Quantum Max Cut on a strip of 3 edge-sharing triangles, with weights

On 5 qubits, hᵢⱼ = (1 − SWAPᵢⱼ)/2 projects on a singlet. Bound the top eigenvalue λ of Σ w hᵢⱼ over the 7 edges:
w = 3 on 1–2, 4–5
w = 1 on 1–3, 2–3, 2–4, 3–4, 3–5

Bounds are rounded outwards (lower ones down, upper ones up). Percentages come from the printed bounds, and the share of λ that the matching achieves is rounded down.

Any state's score bounds λ from below. A maximum cut, {1,3,4} | {2,5}, misses 1–3, 3–4, and scores 9/2 as a product state. Singlets on the matching 1–2, 4–5 leave 1/4 on the other edges, and score 6 + 5/4 = 7.25.

From above, a star of d edges has Σh ≤ (d+1)/2, so the positive parts of 2⟨h⟩ − 1 form a fractional matching. Its dual, yᵢ + yⱼ ≥ w with y = 2 on {1,5} and 1 on {2,4} (0 elsewhere), gives λ ≤ (11 + 6)/2 = 8.5.

Squares of Hermitian operators are nonnegative, and expand by h² = h and {hᵢⱼ, hᵢₖ} = (hᵢⱼ + hᵢₖ − hⱼₖ)/2. Images are under (1 5)(2 4).
  (10 − 9h₁₂ − 2h₂₄)² = 100 − 90h₁₂ − 27h₂₄ − 9h₁₄, weight 1, 2 images
  (3 − 2(h₁₂ + h₁₃ + h₂₃))² = 9 − 6(h₁₂ + h₁₃ + h₂₃), weight 9, 2 images
The weighted sum is ≥ 0, with constant 2×100 + 2×9×9 = 362. Dropping non-edges, each coefficient of −h should reach 54w:
  1–2, 4–5: 90 + 9×6 = 144, short by 18 each
  1–3, 3–5: 9×6 = 54
  2–3, 3–4: 9×6 = 54
  2–4: 2×27 = 54
Since h ≤ 1, λ ≤ (362 + 36)/54 < 7.3704.

Diagonalization certifies 7.28388 ≤ λ ≤ 7.28389. Measured from the lower end, the stars are 17% off and these squares 1.2%. At level k of a hierarchy, a semidefinite program finds the best sum of squares of degree-k polynomials in Paulis or swaps:
  Pauli level 1 (6 moments): λ ≤ 8.2443, 13% off
  swap level 1 (15 moments): λ ≤ 7.2866, 0.037% off
  Pauli level 2 (15 moments): λ ≤ 7.28389, <0.001% off
  swap level 2 (15 moments): λ ≤ 7.28389, <0.001% off

Total spin 5/2 scores 0. For each lower total spin S, the top eigenvalue, and its bound from swap level 1 with ⟨hS²⟩ = S(S+1)⟨h⟩ imposed:
  S = 3/2, irrep [4,1], dimension 5 − 1 = 4: x/2 ≈ 4.081, where x² − 10x + 15 = 0; bound 4.082
  S = 1/2, irrep [3,2], dimension 10 − 5 = 5: x/2 ≈ 7.284, where x² − 18x + 50 = 0; bound 7.284
Only S = 1/2 has a bound reaching λ.

By the printed squares alone, the matching achieves 7.25/7.3704 ≥ 98.3% of λ.